Ground state of 3 logarithmic charges on the interval (−2, 3) beside 3 fixed charges

3 classical unit charges move on the interval (−2, 3), with the pair energy −ln|x − x′|. Each also has the energy U(x) = −ln|x + 2| − (1/2) ln|x| − (1/2) ln|x − 3|, from a charge 1 fixed at −2, a charge 1/2 fixed at 0 and a charge 1/2 fixed at 3. Find the lowest energy E₀, and how many charges lie on each side of 0.

Bounds, including the cost of any other n, are rounded outwards (lower ones down, upper ones up). Gaps come from the printed bounds.

With the order fixed, and the number n of charges left of 0, every term is convex, so the energy lies above its tangent plane and a stationary point is that sector's minimum. Following Stieltjes, let y = Π(x − x_i). The force on x_i from the other mobile charges is y″/(2y′), and must equal U′ = −1/(x + 2) − (1/2)/x − (1/2)/(x − 3). So (x³ − x² − 6x)y″ + (4x² − 5x − 6)y′ vanishes at all 3 zeros of y, and is a multiple of y. The leading power fixes the factor as 18x + λ, with λ still free.

Moving 18xy to the left leaves a tridiagonal eigenvalue problem for λ:
1 ↦ −18x
x ↦ −14x² − 5x − 6
x² ↦ −8x³ − 12x² − 24x
x³ ↦ −21x³ − 54x²
The leading minors of λ minus this matrix, by the three-term recursion, are
λ
λ² + 5λ − 108
λ³ + 17λ² − 384λ − 1296
λ⁴ + 38λ³ − 459λ² − 11520λ + 19440

The last has 4 real roots. Each gives a y with a different n, as isolating its zeros in interval arithmetic shows, so every sector is covered. Σx and E use the unrounded zeros.
λ | Σx | zeros | n | E, at least
−42.146 | −2.643 | −1.597, −0.855, −0.191 | 3 | −0.7978
−15.756 | 0.656 | −1.422, −0.431, 2.508 | 2 | −5.0659
1.6 | 2.825 | −1.171, 1.345, 2.651 | 1 | −6.241659
18.302 | 4.913 | 0.476, 1.71, 2.726 | 0 | −5.1493
Each sector attains its E, so −6.241659 ≤ E₀ ≤ −6.241658, with n = 1. Any other n costs at least 1.0 more. For n = 1, y ≈ x³ − 2.825x² − 1.113x + 4.175.

Cluster bounds, for comparison. Averaging over all subsets of m charges, E is 6/(m(m − 1)) times the mean energy of a subset in the weaker field tU, with t = (m − 1)/2. The same equation gives a subset's minimum. The last column is the gap per pair, relative to the unit coupling.
m | t | best positions | minimum | factor | lower bound | gap
2 | 1/2 | −1.112, 2.489 | −2.41278 | 3 | −7.239 | 33%